Sum-rule bounds on the polarizability of HBF⁻

HBF⁻ lies in the yz plane, with z pointing from B to F and H on the +y side. It has B–H = 1.32 Å, B–F = 1.39 Å and ∠HBF = 102°. Ĥ is the Coulomb Hamiltonian of 8 electrons (8 more are frozen) in 8 orbitals: 5a′² 1a″² 6a′² 7a′² of Hartree–Fock (RHF) in aug-cc-pVDZ, and the 4 virtual combinations spanning their coupled response to an electric field along x. Its rounded integrals define a finite-basis problem, not the continuum one. Energies are in Eh, with totals counted from E(RHF) = −124.660 Eh. The Fock levels are 5a′ −0.454 (88% on F), 1a″ −0.433 (94% on F), 6a′ −0.293 (46% on H), 7a′ −0.033 (83% on B), v₁ 0.215, v₂ 0.523, v₃ 0.529 and v₄ 0.885. Percentages are uncertified weights of orbitals on atoms and, below, of vectors in excitations i → a of the RHF determinant (only the largest are listed).

ψ is the lowest of 900 ¹A′ states (in Cs). An excited state n, at ω above it, has strength s = |⟨n|X|ψ⟩|², where X sums the electrons' coordinates. Bound α_xx = 2Σs/ω in atomic units, from the sums m_k = Σsωᵏ, which are expectation values in ψ, and a sharp floor under ω. Bounds are rounded outwards. Widths are taken from the printed bounds; other table entries, intermediate steps and diagnostics use unrounded values.

X takes ψ into 864 excited ¹A″ states, as 43% 7a′ → v₁, 13% 6a′ → v₃ and 13% 1a″ → v₂. The lowest (98% 7a′ → v₁) has ω ≥ Δ = 0.081. Both ψ and Δ come from an untimed diagonalization, and are then verified. The sums are m₀ = 5.45688, m₁ = 2.07284, m₂ = 1.22108 and m₃ = 0.856793. Putting every ω at Δ gives Unsöld's α_xx ≤ 2m₀/Δ = 10.914/0.081 ≈ 135. The mean is a₁ = m₁/m₀ = 0.37986, so by convexity α_xx ≥ 10.914/0.37986 ≈ 28.7. With the variance b₁² = m₂/m₀ − a₁² ≈ 0.07948, the worst case is a 2×2 matrix with elements a₁, b₁ and a* that has one level at Δ. That needs a* = 0.081 + 0.07948/(0.37986 − 0.081) ≈ 0.3469, so α_xx ≤ 10.914/(0.37986 − 0.07948/0.3469) ≈ 73. From m₃ the true element is a₂ ≈ 0.5262, and 10.914/(0.37986 − 0.07948/0.5262) ≈ 47.6 is a lower bound again. In general the sums through m_2k fix k Lanczos steps, and α_xx = 2m₀/(a₁ − b₁²/(a₂ − b₂²/…)). As the derivatives of 1/ω alternate in sign, this is too low when cut off after a_k (Gauss), and too high when closed by the a* that puts a pole at Δ (Radau):
k | a_k | b_k | a* | α_xx ≥ | ≤ | width/middle
1 | 0.3799 | 0.2819 | 0.3469 | 28.7 | 72.4 | 86%
2 | 0.5262 | 0.3062 | 0.6039 | 47.6 | 65.9 | 32%
3 | 0.9720 | 0.6441 | 1.208 | 55.9 | 64.6 | 14%
4 | 1.695 | 0.7712 | 1.303 | 60.6 | 64.2 | 5.8%
5 | 2.138 | 1.231 | 1.894 | 62.3 | 64.0 | 2.7%
6 | 2.421 | 1.236 | 2.981 | 63.38 | 63.96 | 0.91%
7 | 4.039 | 1.527 | 2.286 | 63.74 | 63.94 | 0.31%
8 | 3.044 | 1.102 | 1.681 | 63.876 | 63.936 | 0.094%
9 | 3.259 | 1.686 | 1.883 | 63.900 | 63.932 | 0.050%

The 9 steps take 6 ms. At k = 2, Gauss puts the rounded strengths 3.414 at 0.162 and 2.043 at 0.744, and Radau 2.175 at 0.081, 2.620 at 0.486 and 0.662 at 0.943. The uncertified spectrum's main lines are 2.01 at 0.081 (98% 7a′ → v₁), 0.937 at 0.328 (96% 6a′ → v₁) and 0.813 at 0.624 (94% 1a″ → v₂). Radau's pole at Δ gives 81% of its bound, and the real level 78% of α_xx. The upper side has 11% of the unrounded slack. The oscillator strengths sum to 2m₁ = 4.15, against 8 active electrons.

For comparison, coupled Hartree–Fock with all electrons and all of aug-cc-pVDZ gives α_xx = 59.9 (uncertified). At a frequency ν < 0.081, 2/ω becomes 1/(ω − ν) + 1/(ω + ν). At k = 9, the ν² coefficient of α_xx lies in [7617, 7649], and α_xx(ν) in:
ν | k = 1 | k = 2 | k = 9
0.024 | [28.8, 78.6] | [48.6, 71.1] | [68.703, 68.757]
0.049 | [29.2, 109.1] | [51.9, 97.1] | [92.54, 92.78]
0.073 | [29.8, 347.0] | [58.5, 298.5] | [273.2, 279.0]

Changing B–F from 1.39 Å, with new orbitals:
B–F | Δ | m₀ | a₁ | b₁ | α_xx at k = 1 | at k = 9
1.60 Å | 0.094 | 5.177 | 0.4123 | 0.288 | [25.1, 58.1] | [49.854, 49.913]
1.90 Å | 0.115 | 4.393 | 0.4521 | 0.324 | [19.4, 42.7] | [36.446, 36.480]
2.20 Å | 0.138 | 3.787 | 0.4621 | 0.339 | [16.3, 33.2] | [29.486, 29.497]

So α_xx falls at each step from 1.39 Å to 2.20 Å.